Quantum Max Cut on a 4-regular graph with 9 vertices and 18 edges, with weights

On 9 qubits, hᵢⱼ = (1 − SWAPᵢⱼ)/2 projects on a singlet. Bound the top eigenvalue λ of Σ w hᵢⱼ over the 18 edges:
w = 2 on 1–2, 1–4, 1–6, 2–3, 2–5, 2–7, 3–4, 3–8, 4–5, 4–9, 5–6, 5–8, 6–7, 6–9, 7–8, 8–9
w = 1 on 1–3, 7–9

Bounds are rounded outwards (lower ones down, upper ones up). Percentages come from the printed bounds, and the share of λ that the cut achieves is rounded down.

Any state's score bounds λ from below. A maximum cut, {1,3,5,7,9} | {2,4,6,8}, misses 1–3, 7–9, and scores 32/2 as a product state. Singlets on the matching 2–7, 3–8, 4–9, 5–6 leave 1/4 on the other edges, and score 8 + 26/4 = 14.5.

From above, a star of d edges has Σh ≤ (d+1)/2, so the positive parts of 2⟨h⟩ − 1 form a fractional matching. Its dual, yᵢ + yⱼ ≥ w with y = 3/2 on {2,4,6,8} and 1/2 on {1,3,5,7,9}, gives λ ≤ (34 + 8.5)/2 = 21.25.

Squares of Hermitian operators are nonnegative, and expand by h² = h and {hᵢⱼ, hᵢₖ} = (hᵢⱼ + hᵢₖ − hⱼₖ)/2. Images are under the 8 symmetries generated by (2 4)(7 9), (1 3)(6 8) and (1 7)(2 6)(3 9)(4 8).
  (5 − 2(h₁₂ + h₁₃ + h₁₄ + h₁₆))² = 25 − 10(h₁₂ + h₁₃ + h₁₄ + h₁₆) − 2(h₂₃ + h₂₄ + h₂₆ + h₃₄ + h₃₆ + h₄₆), weight 1, 4 images
  (9 − 4(h₁₂ + h₂₃ + h₂₇) − 3h₂₅)² = 81 − 34(h₁₂ + h₂₃ + h₂₇) − 27h₂₅ − 8(h₁₃ + h₁₇ + h₃₇) − 6(h₁₅ + h₃₅ + h₅₇), weight 14, 4 images
  (5 − 2(h₂₅ + h₄₅ + h₅₆ + h₅₈))² = 25 − 10(h₂₅ + h₄₅ + h₅₆ + h₅₈) − 2(h₂₄ + h₂₆ + h₂₈ + h₄₆ + h₄₈ + h₆₈), weight 11
The weighted sum is ≥ 0, with constant 4×25 + 4×14×81 + 11×25 = 4911. Dropping non-edges, each coefficient of −h should reach 244w:
  8 edges like 1–2: 10 + 2 + 14×34 = 488
  1–3, 7–9: 2×10 + 2×14×8 = 244
  1–6, 2–7, 3–8, 4–9: 10 + 14×34 = 486, short by 2 each
  2–5, 4–5, 5–6, 5–8: 14×27 + 11×10 = 488
Since h ≤ 1, λ ≤ (4911 + 8)/244 < 20.1599.

Diagonalization certifies 19.76604 ≤ λ ≤ 19.76605. Measured from the lower end, the stars are 7.5% off and these squares 2.0%. At level k of a hierarchy, a semidefinite program finds the best sum of squares of degree-k polynomials in Paulis or swaps:
  Pauli level 1 (9 moments): λ ≤ 31.0001, 57% off
  swap level 1 (73 moments): λ ≤ 19.8315, 0.33% off
  Pauli level 2 (73 moments): λ ≤ 19.8055, 0.20% off
  swap level 1 plus products of two edges (265 moments, 0.3 s): λ ≤ 19.76605, <0.001% off

Uncertified ⟨h⟩ at swap level 1 (in brackets, the top eigenstate), for one edge of each symmetry class: 0.62 (0.62) on 1–2, 0.04 (0.03) on 1–3, 0.64 (0.63) on 1–6, 0.60 (0.60) on 2–5.

Total spin 9/2 scores 0. For each lower total spin S, the top eigenvalue, and its bound from swap level 1 with ⟨hS²⟩ = S(S+1)⟨h⟩ imposed:
  S = 7/2, irrep [8,1], dimension 9 − 1 = 8: x/2 ≈ 7.303, where x² − 22x + 108 = 0; bound 7.303
  S = 5/2, irrep [7,2], dimension 36 − 9 = 27: 13.091; bound 13.178
  S = 3/2, irrep [6,3], dimension 84 − 36 = 48: 17.255; bound 17.383
  S = 1/2, irrep [5,4], dimension 126 − 84 = 42: 19.766; bound 19.831
Only S = 1/2 has a bound reaching λ.

By the printed squares alone, the cut achieves 16/20.1599 ≥ 79.3% of λ.